A lower bound worked in full for H₂PSi⁻ with P–H1 at 1.8 Å, (4e, 4o)

The model geometry is planar C2v, with these bond lengths in Å: Si–P 2.08; each P–H 1.46. Angle: H1–P–H2 94°. From there P–H1 is set to 1.8 Å, the pieces moving rigidly. H is the Coulomb Hamiltonian of 4 electrons in the 4 natural orbitals of a ¹A′ CASSCF/cc-pVDZ solution, with 14 inner orbitals (12 a′, 2 a″) kept full.

Orbitals (Cs labels; main atomic weights):
1 (a″): π(Si–P); P 3p 79%, Si 3p 20%
2 (a′): σ(P–H1); H1 1s 58%, P 3p 28%
3 (a′): σ*(P–H1); H1 1s 41%, P 3p 31%
4 (a″): π*(Si–P); Si 3p 65%, P 3p 19%, non-valence 16%

With E_pq = Σ_σ a†_pσ a_qσ, and leaving out the constant energy of the nuclei and inner orbitals, H = Σ h_pq E_pq + ½ Σ (pq|rs)(E_pq E_rs − δ_qr E_ps). The integrals below, rounded to whole millihartrees (mEh), define this finite model, whose lower bounds say nothing about the continuum. Those not related to them by permutation symmetry are zero.
h₁₁ = −1001, h₂₂ = −1252, h₃₃ = −885, h₄₄ = −671, h₁₄ = −177, h₂₃ = −3
(11|11) = 355, (22|22) = 479, (33|33) = 476, (44|44) = 323, (11|22) = 266, (11|33) = 285, (11|44) = 314, (22|33) = 462, (22|44) = 244, (33|44) = 263
(12|12) = 8, (13|13) = 12, (14|14) = 74, (23|23) = 135, (24|24) = 10, (34|34) = 16
(11|14) = 50, (11|23) = 49, (12|13) = 9, (12|24) = 7, (12|34) = 9, (13|24) = 8, (13|34) = 12, (14|22) = 65, (14|23) = 12, (14|33) = 68, (14|44) = 16, (22|23) = −86, (23|33) = −79, (23|44) = 50, (24|34) = 12

Enclose its lowest singlet energy E by a trial state and a certificate short enough to check.

Energy bounds are rounded outwards (lower ones down, upper ones up), and floors on eigenvalues and the certificate's constant are rounded down. Gaps come from the printed energies.

The determinant Φ with occupations |2200⟩ has E₀ = 2h₁₁ + 2h₂₂ + (11|11) + (22|22) + 4(11|22) − 2(12|12) = −2624. These orthogonal functions have its spin:
E₃₂²Φ/2, with coupling to Φ (23|23) = 135, lies −2h₂₂ + 2h₃₃ − (22|22) + (33|33) − 4(11|22) + 4(11|33) + 2(12|12) − 2(13|13) = 799 above it
E₄₁²Φ/2, with coupling to Φ (14|14) = 74, lies −2h₁₁ + 2h₄₄ − (11|11) + (44|44) − 4(11|22) + 4(22|44) + 2(12|12) − 2(24|24) = 536 above it
E₃₁²E₄₂²Φ/4, with coupling to Φ 0
On Φ and these, H − E₀ has the lower triangle [0; 135, 799; 74, 0, 536; 0, 74, 135, 1331]. The coefficients 1, −0.16, −0.14, 0.02 give E ≤ −2624 − 33.6572/1.0456 ≤ −2656.18. Full CI, which is numerically exact, gives E ≤ −2657.202, so the correlation energy E₀ − E is 33.202 mEh.

On 4 electrons, H is a sum over pairs of K = (h + h′)/3 + v, where h and h′ act on the pair's two electrons and v is their repulsion. A singlet has on average 3 singlet and 3 triplet pairs. Each costs at least K's lowest eigenvalue for its spin (the D condition). The normalized pair 11 has 2×(−1001)/3 + 355 = −312.3, and 12 has (−1001 − 1252)/3 + 266 ± 8. Here are K's blocks, as rounded lower triangles, each with a floor on its eigenvalues that was proved by exact elimination.
Singlet 11, 14, 22, 23, 33, 44: [−312.3; −12.7, −169.3; 8.0, 9.9, −355.7; 12.7, 17.0, −123.0, −115.3; 12.0, 17.0, 135.0, −113.1, −114.0; 74.0, −60.8, 10.0, 17.0, 16.0, −124.3] ≥ −434.1
Singlet 12, 13, 24, 34: [−477.0; 57.0, −331.7; 13.0, 21.0, −387.0; 20.0, 21.0, 61.0, −239.7] ≥ −497.4
Triplet 12, 13, 24, 34: [−493.0; 39.0, −355.7; 1.0, −3.0, −407.0; −4.0, 3.0, 37.0, −271.7] ≥ −503.5
Triplet 14, 23: [−317.3; 1.0, −385.3] ≥ −385.4
So E ≥ −3×497.4 − 3×503.5 = −3002.7, a gap of 1041% of the correlation energy.

Holes give the Q condition. The full shell has the Fock elements F₁₁ = −1001 + 355 + 2×266 − 8 + 2×285 − 12 + 2×314 − 74 = 990, F₂₂ = −1252 + 479 + 2×266 − 8 + 2×462 − 135 + 2×244 − 10 = 1018, F₃₃ = −885 + 476 + 2×285 − 12 + 2×462 − 135 + 2×263 − 16 = 1448, F₄₄ = −671 + 323 + 2×314 − 74 + 2×244 − 10 + 2×263 − 16 = 1194, F₁₄ = 136 and F₂₃ = 9, and the energy tr(h + F) = 841. Its 4 holes have −F for h and the same repulsion, and form 3 singlet and 3 triplet pairs.
Singlet 11, 14, 22, 23, 33, 44: [−305.0; 6.6, −340.0; 8.0, 9.9, −199.7; 12.7, 17.0, −125.9, −225.0; 12.0, 17.0, 135.0, −116.0, −489.3; 74.0, −41.5, 10.0, 17.0, 16.0, −473.0] ≥ −562.9
Singlet 12, 13, 24, 34: [−395.3; 55.0, −515.7; 26.7, 21.0, −483.3; 20.0, 34.7, 59.0, −601.7] ≥ −631.4
Triplet 12, 13, 24, 34: [−411.3; 37.0, −539.7; −12.7, −3.0, −503.3; −4.0, −10.7, 35.0, −633.7] ≥ −643.5
Triplet 14, 23: [−488.0; 1.0, −495.0] ≥ −495.2
So E ≥ 841 − 3×631.4 − 3×643.5 = −2983.7, a gap of 983%.

Subtracting squares first does better. Let γ_pq = ⟨E_pq⟩ and Γ_pq,rs = Σ_στ ⟨a†_pσ a†_qτ a_sτ a_rσ⟩ = Γ_qp,sr = Γ_rs,pq in a real state, so that ⟨H⟩ = Σ h_pq γ_pq + ½ Σ (pr|qs) Γ_pq,rs. ‖B‖² is ⟨B†B⟩ summed over any spin components, P†_pq = a†_p↑a†_q↓ + a†_q↑a†_p↓ (one term if p = q), and σ_pq = a†_p σ a_q with Pauli's matrices.
s₁ = ‖P†₂₂ − 0.8P†₂₃ + 0.16P†₃₃‖² = 2.3056 − 1.64γ₂₂ − 0.6656γ₃₃ + 1.856γ₂₃ + 0.5Γ₂₂,₂₂ + 0.64Γ₂₃,₂₃ + 0.64Γ₂₃,₃₂ + 0.0128Γ₃₃,₃₃ − 1.6Γ₂₂,₂₃ + 0.16Γ₂₂,₃₃ − 0.256Γ₂₃,₃₃
s₂ = ‖P†₁₁ + 0.15P†₄₄ + 0.07P†₃₃ + 0.04P†₂₂‖² = 1.029 − γ₁₁ − 0.0016γ₂₂ − 0.0049γ₃₃ − 0.0225γ₄₄ + 0.5Γ₁₁,₁₁ + 0.0008Γ₂₂,₂₂ + 0.00245Γ₃₃,₃₃ + 0.01125Γ₄₄,₄₄ + 0.04Γ₁₁,₂₂ + 0.07Γ₁₁,₃₃ + 0.15Γ₁₁,₄₄ + 0.0028Γ₂₂,₃₃ + 0.006Γ₂₂,₄₄ + 0.0105Γ₃₃,₄₄
s₃ = ‖σ₂₃ − 0.17σ₃₂ + 0.04σ₁₄ − 0.04σ₄₁‖² = 0.0048γ₁₁ + 0.0867γ₂₂ + 3γ₃₃ + 0.0048γ₄₄ − 0.0064Γ₁₄,₁₄ − 0.0032Γ₁₄,₄₁ − 2.0578Γ₂₃,₂₃ − 1.0289Γ₂₃,₃₂ + 0.0096Γ₁₁,₄₄ + 0.1872Γ₁₂,₃₄ + 0.0936Γ₁₂,₄₃ − 0.1872Γ₁₃,₂₄ − 0.0936Γ₁₃,₄₂ + 1.02Γ₂₂,₃₃
s₄ = ‖P†₁₄ − 0.37P†₁₁‖² = 2.1369 − 1.1369γ₁₁ − γ₄₄ + 0.74γ₁₄ + 0.06845Γ₁₁,₁₁ + Γ₁₄,₁₄ + Γ₁₄,₄₁ − 0.74Γ₁₁,₁₄
s₅ = ‖E₁₃ + 0.8E₁₂ + 0.67E₄₃ + 0.32E₂₄‖² = 0.64γ₂₂ + 1.4489γ₃₃ + 0.1024γ₄₄ + 1.6γ₂₃ + 0.64Γ₁₂,₂₁ + Γ₁₃,₃₁ + 0.1024Γ₂₄,₄₂ + 0.4489Γ₃₄,₄₃ + 1.6Γ₁₂,₃₁ + 1.072Γ₁₃,₂₄ + 1.34Γ₁₃,₃₄ + 0.512Γ₁₄,₂₂ + 0.64Γ₁₄,₃₂ + 0.4288Γ₂₃,₄₄
s₆ = ‖E₁₄ + 0.18E₂₃ + 0.15E₄₁ + 0.07E₃₂‖² = 0.0225γ₁₁ + 0.0049γ₂₂ + 0.0324γ₃₃ + γ₄₄ + 1.0225Γ₁₄,₄₁ + 0.0373Γ₂₃,₃₂ + 0.3Γ₁₁,₄₄ + 0.194Γ₁₂,₄₃ + 0.381Γ₁₃,₄₂ + 0.0252Γ₂₂,₃₃
s₇ = ‖E₃₄ + 0.75E₂₄ + 0.64E₂₁‖² = 0.4096γ₁₁ + 1.5625γ₄₄ + 0.96γ₁₄ + 0.4096Γ₁₂,₂₁ + 0.5625Γ₂₄,₄₂ + Γ₃₄,₄₃ + 0.96Γ₁₂,₂₄ + 1.28Γ₁₃,₂₄ + 1.5Γ₂₄,₄₃
s₈ = ‖E₂₄ − 0.65E₁₃ + 0.4E₁₂ + 0.03E₄₃‖² = 0.16γ₂₂ + 0.4234γ₃₃ + γ₄₄ − 0.52γ₂₃ + 0.16Γ₁₂,₂₁ + 0.4225Γ₁₃,₃₁ + Γ₂₄,₄₂ + 0.0009Γ₃₄,₄₃ − 0.52Γ₁₂,₃₁ + 0.024Γ₁₃,₂₄ − 0.039Γ₁₃,₃₄ + 0.8Γ₁₄,₂₂ − 1.3Γ₁₄,₃₂ + 0.06Γ₂₃,₄₄

In ⟨H⟩ − 144.9s₁ − 158s₂ − 86s₃ − 27.4s₄ − 13s₅ − 77s₆ − 14.2s₇ − 7s₈, these coefficients change:
constant: −2.3056×144.9 − 1.029×158 − 2.1369×27.4 ≥ −555.22
γ₁₁: −1001 + 158 − 0.0048×86 + 1.1369×27.4 − 0.0225×77 − 0.4096×14.2 ≈ −819.81
γ₂₂: −1252 + 1.64×144.9 + 0.0016×158 − 0.0867×86 − 0.64×13 − 0.0049×77 − 0.16×7 ≈ −1031.38
γ₃₃: −885 + 0.6656×144.9 + 0.0049×158 − 3×86 − 1.4489×13 − 0.0324×77 − 0.4234×7 ≈ −1070.07
γ₄₄: −671 + 0.0225×158 − 0.0048×86 + 27.4 − 0.1024×13 − 77 − 1.5625×14.2 − 7 ≈ −747.98
γ₁₄: −354 − 0.74×27.4 − 0.96×14.2 ≈ −387.91
γ₂₃: −6 − 1.856×144.9 − 1.6×13 + 0.52×7 ≈ −292.09
Γ₁₁,₁₁: 177.5 − 0.5×158 − 0.06845×27.4 ≈ 96.62
Γ₁₂,₂₁: 8 − 0.64×13 − 0.4096×14.2 − 0.16×7 ≈ −7.26
Γ₁₃,₃₁: 12 − 13 − 0.4225×7 ≈ −3.96
Γ₁₄,₁₄: 314 + 0.0064×86 − 27.4 ≈ 287.15
Γ₁₄,₄₁: 74 + 0.0032×86 − 27.4 − 1.0225×77 ≈ −31.86
Γ₂₂,₂₂: 239.5 − 0.5×144.9 − 0.0008×158 ≈ 166.92
Γ₂₃,₂₃: 462 − 0.64×144.9 + 2.0578×86 ≈ 546.23
Γ₂₃,₃₂: 135 − 0.64×144.9 + 1.0289×86 − 0.0373×77 ≈ 127.88
Γ₂₄,₄₂: 10 − 0.1024×13 − 0.5625×14.2 − 7 ≈ −6.32
Γ₃₃,₃₃: 238 − 0.0128×144.9 − 0.00245×158 ≈ 235.76
Γ₃₄,₄₃: 16 − 0.4489×13 − 14.2 − 0.0009×7 ≈ −4.04
Γ₄₄,₄₄: 161.5 − 0.01125×158 ≈ 159.72
Γ₁₁,₁₄: 100 + 0.74×27.4 ≈ 120.28
Γ₁₁,₂₂: 8 − 0.04×158 = 1.68
Γ₁₁,₃₃: 12 − 0.07×158 = 0.94
Γ₁₁,₄₄: 74 − 0.15×158 − 0.0096×86 − 0.3×77 ≈ 26.37
Γ₁₂,₂₄: 14 − 0.96×14.2 ≈ 0.37
Γ₁₂,₃₁: 18 − 1.6×13 + 0.52×7 = 0.84
Γ₁₂,₃₄: 16 − 0.1872×86 ≈ −0.1
Γ₁₂,₄₃: 24 − 0.0936×86 − 0.194×77 ≈ 1.01
Γ₁₃,₂₄: 18 + 0.1872×86 − 1.072×13 − 1.28×14.2 − 0.024×7 ≈ 1.82
Γ₁₃,₃₄: 24 − 1.34×13 + 0.039×7 ≈ 6.85
Γ₁₃,₄₂: 24 + 0.0936×86 − 0.381×77 ≈ 2.71
Γ₁₄,₂₂: 14 − 0.512×13 − 0.8×7 ≈ 1.74
Γ₁₄,₃₂: 16 − 0.64×13 + 1.3×7 = 16.78
Γ₂₂,₂₃: −172 + 1.6×144.9 = 59.84
Γ₂₂,₃₃: 135 − 0.16×144.9 − 0.0028×158 − 1.02×86 − 0.0252×77 ≈ 21.71
Γ₂₂,₄₄: 10 − 0.006×158 ≈ 9.05
Γ₂₃,₃₃: −158 + 0.256×144.9 ≈ −120.91
Γ₂₃,₄₄: 24 − 0.4288×13 − 0.06×7 ≈ 18.01
Γ₂₄,₄₃: 24 − 1.5×14.2 = 2.7
Γ₃₃,₄₄: 16 − 0.0105×158 ≈ 14.34
Sharing each, unrounded, among its equal moments gives new integrals, and a new K.
Singlet 11, 14, 22, 23, 33, 44: [−353.29; −6.38, −267.30; 1.68, 1.23, −353.74; 12.73, 17.39, −26.53, −26.37; 0.94, 16.97, 21.71, −154.34, −241.87; 26.37, −68.80, 9.05, 12.73, 14.34, −179.21] ≥ −358.45
Singlet 12, 13, 24, 34: [−358.32; 0.74, −348.92; 0.53, 2.27, −355.44; 0.46, 6.78, 2.67, −347.06] ≥ −358.44
Triplet 12, 13, 24, 34: [−343.81; −0.10, −341.00; −0.16, −0.45, −342.80; −0.56, 0.08, −0.03, −338.98] ≥ −343.91
Triplet 14, 23: [−203.59; 0.61, −282.13] ≥ −282.14
So E ≥ −555.22 − 3×358.45 − 3×343.91 = −2662.30, a gap of 15%, and with the short trial state −2662.30 ≤ E ≤ −2656.18.

What each square buys, with the weights optimized afresh each time:
square | E ≥ with those up to it | E ≥ with all but it
s₁ | −2764.0 | −2786.6
s₂ | −2721.9 | −2761.8
s₃ | −2680.7 | −2705.0
s₄ | −2677.3 | −2673.3
s₅ | −2672.4 | −2671.5
s₆ | −2669.3 | −2670.7
s₇ | −2663.0 | −2669.3
s₈ | −2662.3 | −2663.0

A semidefinite program over all squares of aa, a†a† and a†a (DQG) certifies −2658.267 (a gap of 3.2%, in 0.06 s). Adding T1 and T2′, the sums of two squares of cubic operators whose three-electron terms cancel, gives −2657.205 (a gap of 0.0090%, in 0.2 s).